A quantum dot of eleven unit cubes in two layers

Layer 1:
A B C
D E F
G H ·

Layer 2:
· · ·
I · ·
J K ·

Layers are stacked along z, with x to the right and y up the page. Bound the lowest eigenvalue λ of the continuum −∇² in the union of A to K, with ψ = 0 on its surface. Is the seven-point finite-difference eigenvalue a bound here?

Bounds are rounded outwards (lower ones down, upper ones up). Gaps come from the printed bounds.

Enlarging the dot lowers λ, so the enclosing 3×3×2 box gives λ ≥ π²(1/9 + 1/9 + 1/4) ≥ 4.660. The ball of the same volume 11, with a radius just under 1.3797, lies lower too (Faber–Krahn), so λ ≥ π²/1.3797² ≥ 5.184. Along a wall-to-wall chord of length ℓ, the kinetic energy is at least π²/ℓ² per unit probability. Summed over the axis-parallel chords through a point, 1/ℓ² is 1/9 + 1/9 + 1/4 = 17/36 in D; 1/9 + 1/4 + 1/4 = 11/18 in G and H; 1/4 + 1/4 + 1/4 = 3/4 in J; 1/9 + 1/9 + 1 = 11/9 in A, B and E; 1/9 + 1/4 + 1 = 49/36 in C and F; 1/4 + 1/4 + 1 = 3/2 in I and K. So λ ≥ 17π²/36 ≥ 4.660.

A plane section, which costs at least its own lowest level (certified separately), can replace two of the chords. Each cube then pays for its section and for the chord normal to it.

normal | sections and their lower bounds | a cheapest cube | λ ≥
x | ADGIJ 4.69; BEHK 9.35; CF 12.33 | A: 4.69 + π²/9 | 5.78
y | GHJK 4.93; DEFI 9.35; ABC 10.96 | G: 4.93 + π²/9 | 6.02
z | ABCDEFGH 2.72; IJK 9.58 | D: 2.72 + π²/4 | 5.18

The inscribed 3×2×1 box ABCDEF gives λ ≤ 49π²/36 ≤ 13.44. A better trial state mixes the normalized ground states of four boxes, each extended by zero: u₁ on ABCDEF (3×2×1, level 13.44), u₂ on ABDEGH (2×3×1, level 13.44), u₃ on DGIJ (1×2×2, level 14.81) and u₄ on GHJK (2×1×2, level 14.81). Where they overlap, (∫uᵢuⱼ, ∫∇uᵢ·∇uⱼ) is (0.656, 7.92) for u₁u₂; (0.0684, 0.0751) for u₁u₃; (0.291, 1.77) for u₂u₃; (0.214, 1.30) for u₂u₄; (0.360, 2.67) for u₃u₄. These are rounded to the safe side, and ψ = u₁ + 10u₂ + 8u₃ + 7u₄ has ∫ψ² ≥ 345.0544 and ∫|∇ψ|² ≤ 3954.8116, so λ ≤ 11.47.

Hersch's method gives each shared face its own number p, and adds p∫ψ² over that face to the energy on one side and −p∫ψ² on the other, which changes nothing in total. Each cube then separates into intervals with these Robin coefficients at their ends (∞ at walls), and λ is at least the lowest cube's level. The table gives each interval's two coefficients and its ground state, with rounded constants and coordinates measured within the cube, and adds up the exact levels, each rounded down.

cube | x ends: ground state | y | z | level ≥
A | (∞, 0.4): sin(1.79x) | (−2, ∞): sinh(1.92(1−y)) | (∞, ∞): sin(πz) | 3.20 − 3.67 + 9.86 = 9.39
B | (−0.4, 1): sin(0.408(1−x) + 0.39) | (−1.2, ∞): sinh(0.790(1−y)) | (∞, ∞): sin(πz) | 0.16 − 0.63 + 9.86 = 9.39
C | (−1, ∞): (1−x) | (−1.1, ∞): sinh(0.553(1−y)) | (∞, ∞): sin(πz) | −0.31 + 9.86 = 9.55
D | (∞, 0.9): sin(1.99x) | (−0.2, 2): sin(0.925(1−y) + 0.43) | (∞, 1.3): sin(2.12z) | 3.97 + 0.85 + 4.49 = 9.31
E | (−0.9, 2.2): sinh(0.692(1−x) + 0.33) | (−0.6, 1.2): sinh(0.316(1−y) + 0.27) | (∞, ∞): sin(πz) | −0.48 − 0.11 + 9.86 = 9.27
F | (−2.2, ∞): sinh(2.14(1−x)) | (∞, 1.1): sin(2.06y) | (∞, ∞): sin(πz) | −4.58 + 4.24 + 9.86 = 9.52
G | (∞, 0.4): sin(1.79x) | (∞, 0.2): sin(1.69y) | (∞, 0.5): sin(1.84z) | 3.20 + 2.85 + 3.37 = 9.42
H | (−0.4, ∞): sin(1.26(1−x)) | (∞, 0.6): sin(1.88y) | (∞, 1.1): sin(2.06z) | 1.59 + 3.53 + 4.24 = 9.36
I | (∞, ∞): sin(πx) | (−0.8, ∞): sin(0.759(1−y)) | (−1.3, ∞): sinh(0.978(1−z)) | 9.86 + 0.57 − 0.96 = 9.47
J | (∞, 1): sin(2.03x) | (∞, 0.8): sin(1.96y) | (−0.5, ∞): sin(1.17(1−z)) | 4.11 + 3.83 + 1.35 = 9.29
K | (−1, ∞): (1−x) | (∞, ∞): sin(πy) | (−1.1, ∞): sinh(0.553(1−z)) | 9.86 − 0.31 = 9.55

Hence λ ≥ 9.27, set by E, which beats the planes' 6.02. Subdividing tightens this. Each row below uses the optimal p on its grid for the lower bound, and Rayleigh–Ritz with piecewise triquadratic functions for the upper one. Graded parts grow as 1:3:5 from both ends.

parts per side | numbers p | functions | lower | upper | gap/upper | time
1 | 15 | 31 | 9.38 | 10.57 | 11% | 10 ms
2 equal | 192 | 447 | 9.63 | 10.33 | 6.8% | 40 ms
4 equal | 1824 | 4543 | 9.90 | 10.25 | 3.4% | 0.4 s
4 graded | 1824 | 4543 | 9.99 | 10.23 | 2.3% | 0.5 s
6 graded | 6480 | 16511 | 10.09 | 10.21 | 1.2% | 3.3 s

On a box, the seven-point Laplacian always underestimates λ. On this region it gives, in floating point:

spacing | inner points | eigenvalue | verdict
1/2 | 31 | 10.03 | too low
1/3 | 158 | 10.34 | too high
1/4 | 447 | 10.37 | too high
1/6 | 1775 | 10.34 | too high
1/8 | 4543 | 10.31 | too high

It errs on both sides, so it is no bound of either kind.